Choosing moments to bound the energy of a seven-site cluster with 12 bonds in the Hubbard model

The seven sites have one orbital each, and the 12 bonds are 1–2–3–4–5–6, 1–4, 1–6, 1–7, 2–5, 2–6, 3–5 and 3–6. The Hamiltonian is H = −t Σ hᵢⱼ + U Σ nᵢ↑nᵢ↓, where hᵢⱼ = Σσ (c†ᵢσ cⱼσ + h.c.) hops along a bond. Here t = 1 and U = 12, so energies are in units of t.

E₀ is the lowest energy of this finite lattice model with eight electrons. Which of nine families of constraints raise a lower bound on it most?

Bounds are rounded outwards (lower ones down, upper ones up), and in the table of candidates, shares between 1.5% and 2% are rounded down. Unless stated otherwise, gaps and percentages come from the printed numbers.

The one-electron levels are −3.762, −1, −0.355, 0.593, 1 (twice) and 2.524, so eight free electrons close a shell below a gap of 0.407, at a total of −9.05. With the interaction, the best determinant found, with Sᶻ = 2, gives E₀ ≤ 8.100, and a Lanczos vector of spin 1 over 1225 determinants gives E₀ ≤ 7.768. Their difference, 0.332, serves as the correlation energy.

A ground state makes the matrix ⟨A†B⟩ positive semidefinite for A, B in any list of operators, and has ⟨A†(Σnᵢ − 8)⟩ = 0, so the least ⟨H⟩ under these conditions is a lower bound. The first list has 1, cᵢσ, nᵢ, nᵢ↑nᵢ↓, cᵢ↑cᵢ↓, the spins Sᵢ and their adjoints. Averaging over spin rotations and the four permutations of the sites that preserve H leaves 92 unknown moments, and the bound is 3.346. No state has the optimal moments found. They make site 2 empty, single and double with probabilities p₀ = 0.000, p₁ = 1.000 and p₂ = 0.000, for which Cauchy–Schwarz limits √(⟨h₁₂⟩² + ⟨h₂₃⟩² + ⟨h₂₅⟩² + ⟨h₂₆⟩²) to √(8p₁)(√p₀ + √p₂) = 0.00, yet they have √(0.647² + 0.393² + 0.393² + 1.236²) = 1.50.

At site 4 the equations of motion are
  [c₄↑, H] = −c₁↑ − c₃↑ − c₅↑ + 12n₄↓c₄↑,
  [n₄↓c₄↑, H] = 12n₄↓c₄↑ − (n₄↓c₁↑ − S⁻₄c₁↓ + c†₁↓c₄↑c₄↓) − (n₄↓c₃↑ − S⁻₄c₃↓ + c†₃↓c₄↑c₄↓) − (n₄↓c₅↑ − S⁻₄c₅↓ + c†₅↓c₄↑c₄↓).
They suggest some of these nine candidates, each taken together with adjoints, spin-rotated images and i ↔ j:
- Hubbard operators: nᵢ↓cᵢ↑ on the 7 sites
- bond hops: c†ᵢσ cⱼσ′ on the 12 bonds
- spin-dressed electrons: Sᶻᵢcⱼ↑ + S⁻ᵢcⱼ↓ on the 12 bonds
- pair-dressed holes: c†ⱼ↓cᵢ↑cᵢ↓ on the 12 bonds
- spin twists: Sᵢ×Sⱼ on the 12 bonds
- assisted hops: Σσ (nᵢ,−σ − ½)c†ᵢσ cⱼσ on the 12 bonds
- distant pair dressings: c†ₖ↓cᵢ↑cᵢ↓ on the 7 pairs i, k two bonds apart
- distant pairs: cᵢσ cₖσ′ on the 7 pairs i, k two bonds apart
- two-site density matrices: ρ ⪰ 0 on the 12 bonds

Each round tries every candidate left. The table gives the share of the remaining gap that it closes, and the best is kept. A row ends when its family is kept. We stop after six rounds. Figures for sets whose bounds aren't printed use unrounded values.

candidate | round 1 | round 2 | round 3 | round 4 | round 5 | round 6
Hubbard operators | 61%
bond hops | 51% | 11% | 0.4% | 0.3% | 0.3% | 3%
spin-dressed electrons | 0% | 67%
pair-dressed holes | 27% | 3% | 7% | 9%
spin twists | 0% | 0% | 0.1% | 0.2% | 0.1% | 1%
assisted hops | 48% | 41% | 9% | 0.1% | 2% | 1.6%
distant pair dressings | 6% | 3% | 5% | 4% | 8%
distant pairs | 3% | 0% | 1% | 1% | 1% | 1.5%
two-site density matrices | 38% | 46% | 9%

round | added | moments | largest block | seconds for the kept set | E₀ ≥ | gap/correlation energy
1 | Hubbard operators | 126 | 10 | 0.03 | 6.058 | 515%
2 | spin-dressed electrons | 288 | 22 | 0.07 | 7.201 | 171%
3 | two-site density matrices | 288 | 22 | 0.1 | 7.251 | 156%
4 | pair-dressed holes | 514 | 34 | 0.2 | 7.299 | 141%
5 | distant pair dressings | 722 | 42 | 0.3 | 7.336 | 130%
6 | bond hops | 772 | 42 | 0.4 | 7.350 | 126%

The spin-dressed electrons work together with the Hubbard operators: they raise the bound by under 0.001 in round 1, but by 1.143 in round 2. Once the Hubbard operators are in, the gain from bond hops falls from 2.233 to 0.196. Leaving one family out of the final set multiplies its gap by 2.4 (Hubbard operators), 2.1 (spin-dressed electrons), 1.09 (two-site density matrices), 1.17 (pair-dressed holes), 1.12 (distant pair dressings) and 1.03 (bond hops).

Here are some uncertified moments of the optima found, beside the symmetry-averaged trial state's. Spin correlations are left out where the energy needn't fix them yet.

moment | round 1 | round 2 | round 6 | trial state
⟨n₁⟩ | 1.257 | 1.147 | 1.142 | 1.070
⟨n₂⟩ | 1.105 | 1.169 | 1.173 | 1.236
⟨n₃⟩ | 1.153 | 1.170 | 1.173 | 1.177
⟨n₄⟩ | 1.066 | 1.130 | 1.129 | 1.090
⟨n₇⟩ | 1.159 | 1.046 | 1.037 | 1.015
⟨n₁↑n₁↓⟩ | 0.271 | 0.165 | 0.161 | 0.092
⟨n₂↑n₂↓⟩ | 0.112 | 0.175 | 0.179 | 0.239
⟨n₃↑n₃↓⟩ | 0.158 | 0.176 | 0.179 | 0.185
⟨n₄↑n₄↓⟩ | 0.080 | 0.141 | 0.140 | 0.099
⟨n₇↑n₇↓⟩ | 0.164 | 0.053 | 0.046 | 0.026
⟨h₁₂⟩ | 0.513 | 0.471 | 0.470 | 0.354
⟨h₁₄⟩ | 0.550 | 0.572 | 0.524 | 0.238
⟨h₁₇⟩ | 0.968 | 0.617 | 0.595 | 0.627
⟨h₂₃⟩ | 0.468 | 0.415 | 0.423 | 0.444
⟨h₂₆⟩ | 0.524 | 0.392 | 0.358 | 0.472
⟨h₃₄⟩ | 0.539 | 0.488 | 0.465 | 0.417
⟨h₃₅⟩ | 0.584 | 0.384 | 0.352 | 0.354
⟨S₁·S₂⟩ | – | −0.079 | −0.091 | 0.028
⟨S₁·S₄⟩ | – | −0.232 | −0.207 | −0.074
⟨S₁·S₇⟩ | – | −0.398 | −0.449 | −0.613
⟨S₂·S₃⟩ | – | 0.031 | −0.009 | 0.101
⟨S₂·S₆⟩ | – | 0.098 | 0.105 | 0.130
⟨S₃·S₄⟩ | – | −0.113 | −0.122 | −0.243

With the multipliers checked in interval arithmetic, the families kept give 7.350 ≤ E₀ ≤ 7.768. For other values of U, here is the bracket with the first list and Hubbard operators, and the share of it that one more family closes.

U | −8 | −2 | 1 | 2 | 4 | 8 | 16
E₀ ≤ | −35.101 | −14.700 | −6.573 | −4.672 | −1.520 | 3.391 | 11.962
E₀ ≥ | −36.082 | −15.031 | −6.997 | −5.481 | −2.854 | 1.760 | 10.231
bond hops | 12% | 43% | 48% | 29% | 16% | 12% | 11%
spin-dressed electrons | 23% | 51% | 79% | 71% | 65% | 66% | 67%
pair-dressed holes | 26% | 32% | 22% | 10% | 6% | 4% | 2%
spin twists | 0% | 0% | 0% | 0% | 0% | 0% | 0%
assisted hops | 37% | 28% | 23% | 30% | 32% | 35% | 47%
distant pair dressings | 6% | 20% | 4% | 2% | 3% | 4% | 2%
distant pairs | 0% | 0% | 0% | 0% | 0% | 0% | 0%
two-site density matrices | 37% | 35% | 33% | 35% | 34% | 39% | 52%